Carrying a lower bound's operators from one molecule to another: one C–H σ bond and one C–Se π bond of selenoformaldehyde with its C–H3 and C–H4 bonds stretched to 1.55 Å

Selenoformaldehyde (CH₂Se, SMILES C=[Se]), with its C–H3 and C–H4 bonds stretched from 1.08 to 1.55 Å. Bond lengths in Å: C–Se 1.74. We keep 4 electrons in 4 atom-centred combinations of RHF/def2-SVP orbitals, and freeze the other 38. They are 1 = sp(C→H3), 2 = s(H3), 3 = p(C), 4 = p(Se).

Let a_p and b_p remove an up and a down electron from orbital p, and E_pq = a_p†a_q + b_p†b_q. Then H = Σ h_pq E_pq + ½ Σ (pq|rs) (E_pq E_rs − δ_qr E_ps) is defined by these rounded integrals, with h_pq = h_qp and (pq|rs) = (qp|rs) = (rs|pq). Any others are set to zero. That can drop small repulsion integrals, apart from their mean field, which we add to h. With that and the rounding, this H is only a model of the active space. Energies are in millihartree.
h11 = −1645, h22 = −1313, h33 = −1497, h44 = −1114, h12 = −205, h34 = −85
(11|11) = 716, (11|22) = 391, (11|33) = 565, (11|44) = 251, (22|22) = 693, (22|33) = 304, (22|44) = 180, (33|33) = 603, (33|44) = 271, (44|44) = 433
(12|12) = 11, (13|13) = 54, (14|14) = 2, (23|23) = 3, (34|34) = 5
(11|12) = −4, (11|34) = −16, (22|12) = 7, (22|34) = −2, (33|12) = −14, (33|34) = −10, (44|12) = −5
(13|14) = −6, (13|23) = 2

E₀ is the lowest energy of this finite-basis H for 4 electrons with total spin 0. ⟨H⟩ is linear in the moments γ_pq = ⟨E_pq⟩ and Γ(pq|rs) = ⟨E_pq E_rs⟩ − δ_qr γ_ps, the spin-free one- and two-electron reduced density matrices (RDMs). As H is real, we can take the state to be real, with γ_pq = γ_qp and Γ(pq|rs) = Γ(rs|pq) = Γ(qp|sr). Minimizing ⟨H⟩ over all values of the moments that meet a chosen set of necessary conditions is a semidefinite program, and gives a lower bound (the variational 2-RDM method, or bootstrap).

Our operators are the excitations E_pq, the triplet excitations M_pq = √6 b_p†a_q, the singlet pairs S_pq = b_q a_p + b_p a_q, the triplet pairs T_pq = √6 a_q a_p, the hole pairs S† and T†, and c_p = √2 a_p and c†. The square roots only clear fractions. Averaging a state over all directions of its spin leaves γ and Γ unchanged, so we always do so, for trial states too. Then γ and Γ determine the averages of our operators' products. Normal ordering gives
⟨E_pq†E_rs⟩ = δ_pr γ_qs + Γ(qp|rs)
⟨S_pq†S_rs⟩ = Γ(pr|qs) + Γ(ps|qr)
For holes, add 2δ_pq w_rs + 2δ_rs w_pq − δ_ps w_rq − δ_rq w_ps to each Γ(pq|rs), where w = δ − γ.

The N-representability conditions that we impose are:
- Sum rules, two for the number of electrons and one for the total spin: Σ γ_pp = 4, Σ_r Γ(pq|rr) = 3γ_pq and Σ_r Γ(pr|rq) = 0.
- Box bounds: 0 ≤ γ_pp ≤ 2, 0 ≤ Γ(pp|qq) ≤ 4, and any other γ is within ±1 and Γ within ±2.
- ⟨A†A⟩ ≥ 0 for each single operator A above.
- The square O†O has ⟨O†O⟩ ≥ 0 for every real combination O of the operators in a chosen basis, so that their moment matrix ⟨A†B⟩ is positive semidefinite. It has a block for each type of operator, and the constant 1 counts as type E. Complete blocks give the P (S, T), Q (S†, T†) and G (E, M) conditions.

This H is small enough to diagonalize, so we do that first. To make a trial state, we take the main kets of the exact lowest state, and optimize and round their amplitudes. This trial state, which we don't normalize, gives an upper bound. In its kets, pq creates the singlet pair a_p†b_q† + a_q†b_p†, and pp creates a_p†b_p†.
ψ = 50|12 34⟩ + 37|11 34⟩ + 36|12 44⟩ + 34|11 44⟩ + 31|22 34⟩ + 22|12 33⟩ + 19|22 44⟩ + 17|22 33⟩ + 15|11 33⟩ + 5|13 24⟩
Its energy is U ≈ −4068.700, and its correlation energy, counted from the determinant of its most occupied natural orbitals, is 60. The orbitals hold 1.08, 0.92, 0.86 and 1.14 electrons. By the gap we mean U minus the lower bound, and by a gain or loss a rise or fall of the lower bound. We also solve with complete blocks beforehand, and use that bound and E₀ to judge our progress and decide when to stop.

We start with the operators that act only within orbitals {1, 2}:
Block E: 1, E11, E12, E21, E22
Block M: M11, M12, M21, M22
Block S: S11, S12, S22
Block S†: S11†, S12†, S22†
Block T: T12
Block T†: T12†
Block c: c1, c2
Block c†: c1†, c2†
The bound is then −4590.

At each step we look for single operators or small groups that would rule out the current minimizer, and shortlist them, mainly by cheap estimates that use ψ. We try each candidate by solving again, and keep the one that raises the bound most per operator. Those that we show or work through are picked afterwards: the winner, and a sample that favours large gains and violations. Choices are made before rounding, and ties or very near ties are broken arbitrarily. Gains, losses and computed bounds follow from the rounded gaps, so a very small gain or loss shows as zero. Moments, matrix entries, weights and other diagnostics are each rounded from unrounded values, so they can disagree in the last digits, or show as zero when small. Numbers are computed in floating point unless they are called proved. Proved bounds are rounded outwards, and the windows between them come from the printed numbers, as do percentages. By the minimizer we mean the optimal moments, taken near their analytic centre if they aren't unique.

In tables, O combines the new operators, and perhaps some already in the basis, so that its square has a negative average at the minimizer.

Steps 1 to 4, showing only what we keep:
step | gap | add | O | ⟨O†O⟩ | in ψ | gain
1 | 521 | E33 | E33 − 0.6 E12 − 0.6 E22 | −2.4 | 0.34 | 160
2 | 361 | S33 | S33 + 0.9 S22 | −6.7 | 0.74 | 119
3 | 242.1 | E34 | E33 − 0.9 E34 | −2.8 | 0.35 | 67.0
4 | 175.1 | E43 | E11 − E34 − E43 | −5.1 | 1.6 | 67.1

The dual solution is a certificate: it writes ⟨H⟩ as the bound plus nonnegative terms, such as weighted squares. A term's slack is its value in ψ, so the slacks add up to the gap and show where the bound, or ψ, falls short. In a tight certificate, an operator's square can therefore have a large weight only if the operator nearly annihilates ψ. A certificate's split into squares isn't unique, so squares that we quote in different places can come from different splits.

Step 5. The gap is 108.0. We try 22 candidates, and show 11.
Terms with most slack, taking at most one from each block: 12(2 − Γ(13|14)) has 24; 12(2 + Γ(23|42)) has 19; the square of S33 + 0.55 S11 + 0.05 S12 + … with weight 24 has 16.
(a) The minimizer has Γ(13|14) = 2 (0.00 in ψ; coefficient −12 in ⟨H⟩, counting every term with this moment), Γ(11|11) = 0.41, Γ(33|44) = 0.79 and Γ(34|43) = 0.79. For O = S11 − 0.9 S34,
⟨O†O⟩ = 2Γ(11|11) + 0.81[Γ(33|44) + Γ(34|43)] − 3.6Γ(13|14) = 0.82 + 1.28 − 7.20 = −5.10, against 2.0 in ψ.
Adding S34 would constrain Γ(13|14), whose box-bound term has slack 24. It gains 35.4.
(b) The minimizer has γ11 = 1.06, γ33 = 0.96, Γ(13|31) = −0.96 and Γ(14|41) = −0.10. For O = E13 − 0.8 E41,
⟨O†O⟩ = [γ33 + Γ(13|31)] + 0.64[γ11 + Γ(14|41)] − 1.6Γ(13|14) = 0.00 + 0.61 − 3.20 = −2.59, against 0.68 in ψ.
Adding E13 and E41 would constrain Γ(13|14), whose box-bound term has slack 24. They gain 23.3, though neither helps alone.
(c) The minimizer has Γ(14|14) = −2 (0.00 in ψ; coefficient 2 in ⟨H⟩), γ44 = 1.04 and Γ(44|44) = 0.24. For O = S11† + S44†,
⟨O†O⟩ = [4 − 4γ11 + 2Γ(11|11)] + [4 − 4γ44 + 2Γ(44|44)] + 4Γ(14|14) = 0.58 + 0.32 − 8.00 = −7.10, against 0.84 in ψ.
Adding S44† would constrain Γ(14|14), whose box-bound term has slack 4. It gains 3.6.
Gains from other candidates: E13 and E14 → 23.3; M13 and M41 → 18.5; M33 → 22.0; M44 → 22.0; S44 → 4.5; S34† → 18.2; T23 and T24 → 18.1; T13† and T14† → 18.1.
We keep S34, which takes a singlet pair from p(C) and p(Se). To see why S33 and S34 go together, note that S33|12 33⟩ = S34|12 34⟩. These kets have amplitudes 22 and 50 in ψ, so they cancel in S33 − 0.44 S34. Its square averages to 0.0032 in ψ, against 0.31 for S33 alone. The new certificate has S34 in the square of S33 − 0.41 S34 + 0.13 S11, with weight 55, and its cross terms with S34 supply all of the coefficient −12 of Γ(13|14) in ⟨H⟩.

Steps 6 to 10, showing only what we keep:
step | gap | add | O | ⟨O†O⟩ | in ψ | gain
6 | 72.6 | M33 | M33 − 0.9 M12 − 0.9 M21 | −8.9 | 2.3 | 22.7
7 | 49.9 | M34 | M34 + 0.8 M11 | −3.0 | 2.6 | 22.8
8 | 27.11 | S44 | S11 + S44 | −6.5 | 1.7 | 10.49
9 | 16.62 | S33† | S11† + 0.8 S33† + 0.7 S12† | −1.3 | 0.55 | 8.96
10 | 7.66 | M43 | M43 − 0.8 M12 + 0.4 M11 + 0.4 M33 | −0.15 | 0.040 | 0.82

With 10 operators added, the gap is 6.84. We stop here, and accept this gap against the 3.31 that complete blocks would leave. We try removing each operator in turn, and drop S22, T12, T12†, c1, c2, c1† and c2†, which add little. The gap is then 6.84.

The sum-of-squares certificate for the conditions that we chose, rounded to rational numbers and verified in exact arithmetic, proves E₀ ≥ −4075.55. These are some of its main squares:
weight | operator | slack
400 | E22 + 0.44 E11 + 0.22 E12 − 1.61 + … | 0.4
225 | E11 + 0.54 E33 − 0.38 E12 − 1.48 + … | 0.7
31 | M34 − 0.79 M33 + 0.22 M11 + 0.06 M21 + … | 1.3
19 | M12 − 0.82 M11 − 0.71 M21 + 0.4 M22 + … | 0.9
The sum E11 + E22 counts the electrons in sp(C→H3) and s(H3) together, and that number fluctuates much less than its parts: its variance is 0 in ψ, against 0.34 for E22 alone.
The operator E11 − 1.1 E12 takes an electron from the antibonding combination of sp(C→H3) and s(H3), φ1 − 1.1φ2 (where φ_p is orbital p), which holds only 0.06 electrons. So its square averages to only 0.19 in ψ, against 1.5 for E11 alone.
The operator M34 − 1.2 M33 takes an electron from the antibonding combination of p(Se) and p(C), φ4 − 1.2φ3, which holds only 0.12 electrons. So its square averages to only 0.43 in ψ, against 1.3 for M34 alone.

With the trial state, we have proved −4075.55 ≤ E₀ ≤ −4068.70, a window of 6.85, or 11% of ψ's correlation energy. Our earlier diagonalization gave E₀ ≈ −4069.08, so the lower bound is off by 6.47 and the upper by 0.38.

The next molecule: The cation CH₃FNS⁺ (SMILES [CH2+]NSF). Bond lengths in Å: C–N 1.29; N–S 1.68. We keep 4 electrons in 4 atom-centred combinations of RHF/6-31G orbitals, and freeze the other 36. They are 1 = sp(N→S), 2 = sp(S→N), 3 = p(N), 4 = p(C). We choose molecules whose active orbitals, when localized, have the same pattern of σ and π bonds, if any. We number each one's orbitals to match the last as well as we can, by their integrals and mean-field density, and carry each operator over by those numbers. H now has these integrals:
h11 = −2750, h22 = −1739, h33 = −2413, h44 = −1540, h12 = −430, h34 = −131
(11|11) = 895, (11|22) = 429, (11|33) = 694, (11|44) = 322, (22|22) = 554, (22|33) = 341, (22|44) = 217, (33|33) = 729, (33|44) = 345, (44|44) = 600
(12|12) = 15, (13|13) = 74, (23|23) = 3, (34|34) = 5
(11|12) = 23, (11|34) = −17, (22|12) = 26, (22|34) = −4, (33|12) = 7, (33|34) = −12, (44|12) = 4, (44|34) = −4
(13|14) = −5, (13|23) = 6, (13|24) = 3

As before, we first diagonalize H, solve with complete blocks, and make a trial state:
ψ = 50|11 33⟩ + 47|11 34⟩ + 45|12 33⟩ + 37|12 34⟩ + 28|22 33⟩ + 20|11 44⟩ + 20|22 34⟩ + 13|12 44⟩ + 6|22 44⟩ + 2|13 24⟩
Its energy is U ≈ −7106.319, and its correlation energy, counted from the determinant of its most occupied natural orbitals, is 39. The orbitals hold 1.31, 0.69, 1.35 and 0.65 electrons.

With the same 24 operators, the bound is −7123.17 and the gap is 16.85. This is what removing some of them would lose, for the last H and for this one:
operator | loss before | loss now
1 | 35.9 | 1.10
E21 | 16.03 | 8.62
E33 | 176.4 | 106.9
M12 | 4.66 | 3.62
M21 | 6.47 | 7.52
S11 | 38.6 | 23.9
S12† | 8.99 | 9.75
S22† | 5.84 | 5.84

Step 1. The gap is 16.85. We try 19 candidates, and show 7.
The off-diagonal moments that lower the minimizer's energy most, relative to ψ, are Γ(13|24) = −1.84 (0.00 in ψ; coefficient 6 in ⟨H⟩), Γ(13|31) = −0.95 (−0.89 in ψ; coefficient 74 in ⟨H⟩) and Γ(13|13) = −0.04 (0.00 in ψ; coefficient 74 in ⟨H⟩).
add | O | ⟨O†O⟩ | in ψ | gain
E13, E42 | E13 + E42 | −2.9 | 0.93 | 8.41
E14, E32 | E14 − E32 | −3.4 | 0.46 | 10.24
M14, M31, M32 | M32 − 0.9 M14 − 0.4 M31 | −2.7 | 0.58 | 10.50
M14, M32 | M14 − M32 | −2.3 | 1.2 | 6.54
S34†, S44† | S12† − S34† + 0.8 S22† − 0.8 S44† | −0.30 | 0.020 | 0.07
T12, T34 | T12 + T34 | −7.7 | <0.01 | 11.48
T12†, T34† | T12† + T34† | −7.7 | <0.01 | 11.48
We keep T12 and T34. The new certificate has T12 in the square of T12 + 0.07 T34, with weight 21, and its cross terms with T12 supply 3.0 of the coefficient 6 of Γ(13|24) in ⟨H⟩.

If a square averages to −v at the minimizer, forcing it up to zero should raise the bound by about kv²/2, where k is its stiffness. A new operator often gains more than that, since it allows other squares too. One extra solve gives the stiffness of every square: 1/k = gᵀ(∇²Φ)⁻¹g, where g is the gradient of that average with respect to the independent moments, and Φ = −μ Σ log det is the interior-point solver's barrier, summed over the blocks and scalar inequalities, at the central path's point with μ = gap/200. These estimates can be a poor guide, so we leave them out at steps where box bounds account for much of the gap, and out of a step's table, or its set of worked examples, if that has an estimate far above the gap.

Step 2. The gap is 5.37. We try 22 candidates, and show 12.
Terms with most slack: the square of M12 − 0.82 M11 − 0.49 M21 + 0.41 M34 + … with weight 50 has 1.0; the square of S12 − 0.82 S11 − 0.18 S33 + 0.11 S34 with weight 43 has 0.9.
(a) The minimizer has Γ(13|13) = −0.04 (0.00 in ψ; coefficient 74 in ⟨H⟩) and Γ(33|33) = 0.784 (0.792 in ψ). For A = S33†, B = S44† and C = S11†,
⟨A†A⟩ = 4 − 4γ33 + 2Γ(33|33) = 0.161
⟨A†B⟩ = 2Γ(34|34) = 0.494, ⟨B†B⟩ = 4 − 4γ44 + 2Γ(44|44) = 1.57
⟨A†C⟩ = 2Γ(13|13) = −0.082, ⟨B†C⟩ = 2Γ(14|14) = −0.03, ⟨C†C⟩ = 4 − 4γ11 + 2Γ(11|11) = 0.35
So O = A − 0.3B + 0.2C has ⟨O†O⟩ = −0.0093, against 0.021 in ψ.
Adding S44† would give the enlarged matrix the lowest eigenvalue −0.027, whose eigenvector's square has stiffness 0.62, which suggests a gain of less than 0.01. It gains 0.14.
(b) The minimizer has Γ(12|34) = 0.66 (0.76 in ψ; coefficient 0 in ⟨H⟩) and Γ(24|42) = −0.29 (−0.23 in ψ; coefficient 0 in ⟨H⟩). For A = S24, B = S13, C = S14 and D = S23,
⟨A†A⟩ = Γ(22|44) + Γ(24|42) = 0.110
⟨A†B⟩ = Γ(12|34) + Γ(14|32) = 0.258, ⟨B†B⟩ = Γ(11|33) + Γ(13|31) = 0.77
⟨A†C⟩ = Γ(12|44) + Γ(14|42) = 0.280, ⟨B†C⟩ = Γ(11|34) + Γ(13|41) = 0.60, ⟨C†C⟩ = Γ(11|44) + Γ(14|41) = 0.54
⟨A†D⟩ = Γ(22|34) + Γ(23|42) = 0.268, ⟨B†D⟩ = Γ(12|33) + Γ(13|32) = 0.65, ⟨C†D⟩ = Γ(12|43) + Γ(13|42) = 0.46, ⟨D†D⟩ = Γ(22|33) + Γ(23|32) = 0.58
So O = A + 0.6B − 0.6C − 0.5D has ⟨O†O⟩ = −0.11, against 0.043 in ψ.
Adding S13, S14, S23 and S24 would give eigenvalue −0.061 and stiffness 1800, so we expect 3.3. They gain 1.39.
Gains from other candidates: E14, E24, E31 and E42 → 0.64; M14 and M24 → 0.65; M14, M24, M32 and M42 → 0.80; S22 → 0.15; S34† → 0.19; S34† and S44† → 0.19; T13, T14, T23 and T24 → 0.54; T14 and T24 → 0.19; T13†, T14†, T23† and T24† → 0.54; T13†, T23† and T24† → 0.45.
We keep S13, S14, S23 and S24. The operator S13 − 1.4 S23 takes an electron from the antibonding combination of sp(N→S) and sp(S→N), φ1 − 1.4φ2, which holds only 0.014 electrons. So its square averages to only 0.031 in ψ, against 0.84 for S13 alone. The new certificate has S13 in the square of S24 − 0.47 S14 − 0.16 S23 + 0.08 S13, with weight 36, and its cross terms with S13 supply −2.9 of the coefficient −10 of Γ(13|41) in ⟨H⟩.

Step 3. The gap is 3.98. We try 18 candidates, and show 10.
(a) The minimizer has Γ(23|23) = −0.05 (0.00 in ψ; coefficient 3 in ⟨H⟩) and Γ(13|23) = 0.04 (0.00 in ψ; coefficient 12 in ⟨H⟩). For A = S22, B = S33, C = S34 and D = S12,
⟨A†A⟩ = 2Γ(22|22) = 0.350
⟨A†B⟩ = 2Γ(23|23) = −0.102, ⟨B†B⟩ = 2Γ(33|33) = 1.569
⟨A†C⟩ = 2Γ(23|24) = 0, ⟨B†C⟩ = 2Γ(33|34) = 1.324, ⟨C†C⟩ = Γ(33|44) + Γ(34|43) = 1.132
⟨A†D⟩ = 2Γ(12|22) = 0.598, ⟨B†D⟩ = 2Γ(13|23) = 0.074, ⟨C†D⟩ = Γ(13|24) + Γ(14|23) = 0.186, ⟨D†D⟩ = Γ(11|22) + Γ(12|21) = 1.036
So O = A + 0.6B − 0.6C − 0.5D has ⟨O†O⟩ = −0.025, against 0.027 in ψ.
Adding S22 would give eigenvalue −0.016 and stiffness 0.0070, so we expect less than 0.01. It gains 0.45.
(b) The minimizer has Γ(14|23) = 0.09 (0.00 in ψ; coefficient 0 in ⟨H⟩) and Γ(13|24) = 0.09 (0.00 in ψ; coefficient 6 in ⟨H⟩). For A = S34†, B = S44† and C = S12†,
⟨A†A⟩ = 2 − γ33 − γ44 + Γ(33|44) + Γ(34|43) = 1.133
⟨A†B⟩ = −2γ34 + 2Γ(34|44) = −1.322, ⟨B†B⟩ = 4 − 4γ44 + 2Γ(44|44) = 1.567
⟨A†C⟩ = Γ(13|24) + Γ(14|23) = 0.19, ⟨B†C⟩ = 2Γ(14|24) = 0.09, ⟨C†C⟩ = 2 − γ11 − γ22 + Γ(11|22) + Γ(12|21) = 1.04
So O = A + 0.8B − 0.2C has ⟨O†O⟩ = −0.043, against 0.053 in ψ.
Adding S34† and S44† would give eigenvalue −0.20 and stiffness 0.032, so we expect less than 0.01. They gain 0.75, and separately they gain 0.19 and 0.40.
Gains from other candidates: E13 and E24 → 0.13; E14, E31 and E42 → 0.35; E24, E31 and E42 → 0.12; M14, M32 and M42 → 0.18; S34† → 0.19; S44† → 0.40; T13, T14 and T23 → 0.01; T14†, T23† and T24† → 0.01.
We keep S22, which takes a singlet pair from sp(S→N). The operator S22 − 0.7 S12 takes an electron from the antibonding combination of sp(S→N) and sp(N→S), φ2 − 0.7φ1, which holds only 0.015 electrons. So its square averages to only 0.016 in ψ, against 0.35 for S22 alone. The new certificate has S22 in the square of S12 − 0.7 S22 − 0.49 S11 − 0.06 S33, with weight 48.

With 7 operators added, the gap is 3.53. We stop here, and accept this gap against the 1.496 that complete blocks would leave. We try removing each operator in turn, and drop S13, S23 and S44, which add little. The gap is then 3.59.

The sum-of-squares certificate for the conditions that we chose, rounded to rational numbers and verified in exact arithmetic, proves E₀ ≥ −7109.92. These are some of its main squares:
weight | operator | slack
707 | E11 + 0.65 E22 + 0.55 E33 − 2.26 + … | 0.34
329 | E22 + 0.65 E12 − 0.29 E21 − 1.1 + … | 0.17
131 | M11 + 0.47 M22 − 0.4 M34 + 0.32 M21 + … | 0.69
46 | S12 − 0.65 S22 − 0.52 S11 − 0.09 S33 + … | 0.33
The sum E11 + E22 counts the electrons in sp(N→S) and sp(S→N) together, and that number fluctuates much less than its parts: its variance is 0 in ψ, against 0.39 for E11 alone.

With the trial state, we have proved −7109.92 ≤ E₀ ≤ −7106.31, a window of 3.61, or 9.3% of ψ's correlation energy. Our earlier diagonalization gave E₀ ≈ −7106.62, so the lower bound is off by 3.30 and the upper by 0.31.

Here is a summary, with the gap that each H has if we give it the final basis, or complete blocks:
molecule | gap at first | added | dropped | kept | gap then | with the final basis | with complete blocks
1 | 521 | 10 | 7 | 24 | 6.84 | 10.71 | 3.31
2 | 16.85 | 7 | 3 | 28 | 3.59 | 3.59 | 1.496